Euler–Rayleigh sums for a confined well in three dimensions

(a) A particle in three dimensions is kept in r < 1, with ∂ψ/∂n = −2ψ at r = 1. It has H = p² − λv, with ħ = 1 and v = r². Enclose the coupling λ₁ above which it has a negative level with angular momentum ℓ = 1. Also bound the next such coupling λ₂ with the same symmetry.
(b) As in (a), with ℓ = 2.
(c) As in (a), with ℓ = 3.

Bounds are rounded outwards (lower ones down, upper ones up). Gaps and percentages come from the rounded numbers as printed.

(a) Writing ψ = rYf(r), with Y a spherical harmonic, makes f a radial function in 5 dimensions, with ∇²f = f″ + 4f′/r and weight r⁴. The wall sets f′(1) = −3f(1). The regular solution of −∇²f = λvf is Σ(−λ)ᵏfₖ, with f₀ = 1, and each rⁿ in vfₖ puts rⁿ⁺²/((n + 2)(n + 5)) into fₖ₊₁. With cₖ = fₖ(1) + fₖ′(1)/3, Σ(−λ)ᵏcₖ is entire of order ½ and equals Π(1 − λ/λⱼ). Newton's identities give sₖ = Σλⱼ⁻ᵏ, and sₖ^(−1/k) < λ₁ < sₖ₋₁/sₖ.

Order 1:
  f₁ = r⁴/28
  c₁ = 1/12
  s₁ = c₁ = 1/12
so λ₁ ≥ 12.

Order 2:
  f₂ = r⁸/2464
  c₂ = 1/672
  s₂ = c₁s₁ − 2c₂ = 1/144 − 1/336 = 1/252
so λ₁ ≥ 15.87 and λ₁ ≤ 21.

Order 3:
  f₃ = r¹²/443520
  c₃ = 1/88704
  s₃ = c₁s₂ − c₂s₁ + 3c₃ = 1/3024 − 1/8064 + 1/29568 = 1/4158
so λ₁ ≥ 16.08 and λ₁ ≤ 16.5.

Order 4:
  f₄ = r¹⁶/134830080
  c₄ = 1/21288960
  s₄ = c₁s₃ − c₂s₂ + c₃s₁ − 4c₄ = 1/49896 − 1/169344 + 1/1064448 − 1/5322240 = 13/873180
so λ₁ ≥ 16.0986 and λ₁ ≤ 16.1539.

So 16.0986 ≤ λ₁ ≤ 16.1539, a gap of 0.34% of λ₁ itself. Numerically (uncertified) λ₁ ≈ 16.10095. On the same scale the lower bounds 12.0000, 15.8700, 16.0800 and 16.0986 miss it by 25%, 1.4%, 0.13% and 0.015%, and the upper bounds 21.0000, 16.5000 and 16.1539 by 30%, 2.5% and 0.33%.

Removing the first term from s₂, which works best, gives λ₂ ≥ (1/252 − 1/16.1539²)^(−1/2) ≥ 85.7, against about 105.0 (uncertified).

(b) Writing ψ = r²Yf(r), with Y a spherical harmonic, makes f a radial function in 7 dimensions, with ∇²f = f″ + 6f′/r and weight r⁶. The wall sets f′(1) = −4f(1). The regular solution of −∇²f = λvf is Σ(−λ)ᵏfₖ, with f₀ = 1, and each rⁿ in vfₖ puts rⁿ⁺²/((n + 2)(n + 7)) into fₖ₊₁. With cₖ = fₖ(1) + fₖ′(1)/4, Σ(−λ)ᵏcₖ is entire of order ½ and equals Π(1 − λ/λⱼ).

Order 1:
  f₁ = r⁴/36
  c₁ = 1/18
  s₁ = c₁ = 1/18
so λ₁ ≥ 18.

Order 2:
  f₂ = r⁸/3744
  c₂ = 1/1248
  s₂ = c₁s₁ − 2c₂ = 1/324 − 1/624 = 25/16848
so λ₁ ≥ 25.95 and λ₁ ≤ 37.44.

Order 3:
  f₃ = r¹²/763776
  c₃ = 1/190944
  s₃ = c₁s₂ − c₂s₁ + 3c₃ = 25/303264 − 1/22464 + 1/63648 = 553/10310976
so λ₁ ≥ 26.517 and λ₁ ≤ 27.668.

So 26.517 ≤ λ₁ ≤ 27.668, a gap of 4.3% of λ₁ itself. Numerically (uncertified) λ₁ ≈ 26.5897. On the same scale the lower bounds 18.000, 25.950 and 26.517 miss it by 32%, 2.4% and 0.27%, and the upper bounds 37.440 and 27.668 by 41% and 4.1%.

Removing the first term from s₂, which works best, gives λ₂ ≥ (25/16848 − 1/27.668²)^(−1/2) ≥ 75, against about 135.5 (uncertified).

(c) Writing ψ = r³Yf(r), with Y a spherical harmonic, makes f a radial function in 9 dimensions, with ∇²f = f″ + 8f′/r and weight r⁸. The wall sets f′(1) = −5f(1). The regular solution of −∇²f = λvf is Σ(−λ)ᵏfₖ, with f₀ = 1, and each rⁿ in vfₖ puts rⁿ⁺²/((n + 2)(n + 9)) into fₖ₊₁. With cₖ = fₖ(1) + fₖ′(1)/5, Σ(−λ)ᵏcₖ is entire of order ½ and equals Π(1 − λ/λⱼ).

Order 1:
  f₁ = r⁴/44
  c₁ = 9/220
  s₁ = c₁ = 9/220
so λ₁ ≥ 24.4.

Order 2:
  f₂ = r⁸/5280
  c₂ = 13/26400
  s₂ = c₁s₁ − 2c₂ = 81/48400 − 13/13200 = 1/1452
so λ₁ ≥ 38.1 and λ₁ ≤ 59.4.

Order 3:
  f₃ = r¹²/1203840
  c₃ = 17/6019200
  s₃ = c₁s₂ − c₂s₁ + 3c₃ = 3/106480 − 39/1936000 + 17/2006400 = 313/18966750
so λ₁ ≥ 39.27 and λ₁ ≤ 41.74.

So 39.27 ≤ λ₁ ≤ 41.74, a gap of 6.3% of λ₁ itself. Numerically (uncertified) λ₁ ≈ 39.464. On the same scale the lower bounds 24.40, 38.10 and 39.27 miss it by 38%, 3.5% and 0.49%, and the upper bounds 59.40 and 41.74 by 51% and 5.8%.

Removing the first term from s₂, which works best, gives λ₂ ≥ (1/1452 − 1/41.74²)^(−1/2) ≥ 93.3, against about 168.8 (uncertified).